Extinction rate of a population with double branching, death by isolation and death by crowding

Each site of an infinite chain is empty (0) or holds a particle (1). Strings of adjacent sites change as follows:
1 → 0 at rate 1
010 → 111 at rate 0.75
010 → 000 at rate 0.5
111 → 101 at rate 0.75
Bound the gap α above the empty state: the supremum of the rates at which the mean particle number decays exponentially from every finite start.

Bounds are rounded outwards (lower ones down, upper ones up). The percentage width comes from the printed bounds.

Let [w] count the occurrences of a pattern w, with * for any site, and let a prime denote the expected rate of change. Empty sites can be eliminated, as in [10] = [1] − [11]. Then
[1]′ = −2[11] + 0.25[111]
[11]′ = 1.5[1] − 5[11] + 1.5[1*1] − 1.5[111] − 0.75[1*11] − 0.75[11*1] + 1.5[1111]
[111]′ = 0.75[1] − 1.5[11] + 1.5[1*1] − 4.5[111] − 1.5[1111] − 1.5[11*11] + 1.5[11111]

Lower bounds. These equations need not close. It is enough to find a combination F, at least a multiple of the particle number, with F′ ≤ −γF in every finite configuration; then α ≥ γ.
- F = [1] has F′ = −2[11] + 0.25[111]. On the configurations 1, 11, 101, 111, 1001, 1011, 1101, 1111, −F′/F is 0, 1.00, 0, 1.25, 0, 0.67, 0.67, 1.38. In general −F′ = 1.75[11] + 0.25[011] ≥ 0, which does not show decay.
- F = 5[1] − 2[11] = 3[1] + 2[01] has F′ = −3[1] − 3[1*1] + 4.25[111] + 1.5[1*11] + 1.5[11*1] − 3[1111]. On the configurations 1, 11, 101, 111, 1001, 1011, 1101, 1111, −F′/F is 0.60, 0.75, 0.90, 0.70, 0.60, 0.81, 0.81, 0.68. In general −F′ − 0.58F = 0.01[1] + 0.09[01] + 1.25[101] + 1.25[0011] + 1.5[0101] + 0.25[1010] ≥ 0, so α ≥ 0.58.
- F = 8[1] − 4[11] + [111] = 5[1] + 2[01] + [010] has F′ = −5.25[1] + 2.5[11] − 4.5[1*1] + 3.5[111] + 3[1*11] + 3[11*1] − 7.5[1111] − 1.5[11*11] + 1.5[11111]. On the configurations 1, 11, 101, 111, 1001, 1011, 1101, 1111, −F′/F is 0.66, 0.67, 0.94, 0.69, 0.66, 0.74, 0.74, 0.77. In general −F′ − 0.65F = 0.05[1] + 0.1[11] + 0.35[111] + 1.5[0101] + 1.5[1010] + 1.5[1111] + 1.5[01010] ≥ 0, so α ≥ 0.65.

Upper bounds. Ending the process once its particles span more than 3 sites only speeds the decay. The shapes 1, 11, 101, 111 then have the generator G = [[−2.25,0,0,0.75], [2,−2,0,0], [3,0,−4.5,0], [0,2,1.75,−3.75]]. The vector f = (24, 44, 20, 43) has −Gf = (21.75, 40, 18, 38.25) ≤ 0.910f, so α ≤ 0.910. Widths 2, 4, 6, 9, 12 with f optimized give 2.00, 0.762, 0.7127, 0.70613, 0.705854 (the last in 4 s).

An F with F′ ≥ −γF likewise gives α ≤ γ. Linear programs over the patterns up to each length, verified in integers, give:
length | α ≥ | α ≤ | seconds
1 | none | 1.75 | 0.2
2 | 0.596 | 0.946 | 0.2
3 | 0.667 | 0.780 | 0.2
4 | 0.6997 | 0.732 | 0.3
5 | 0.70538 | 0.7148 | 0.4
6 | 0.705770 | 0.7089 | 0.7
8 | 0.705840 | 0.70618 | 17

So 0.705840 ≤ α ≤ 0.705854, a width of 0.0020% of the upper bound. Of the lengths tried, 2 is the first to prove exponential extinction.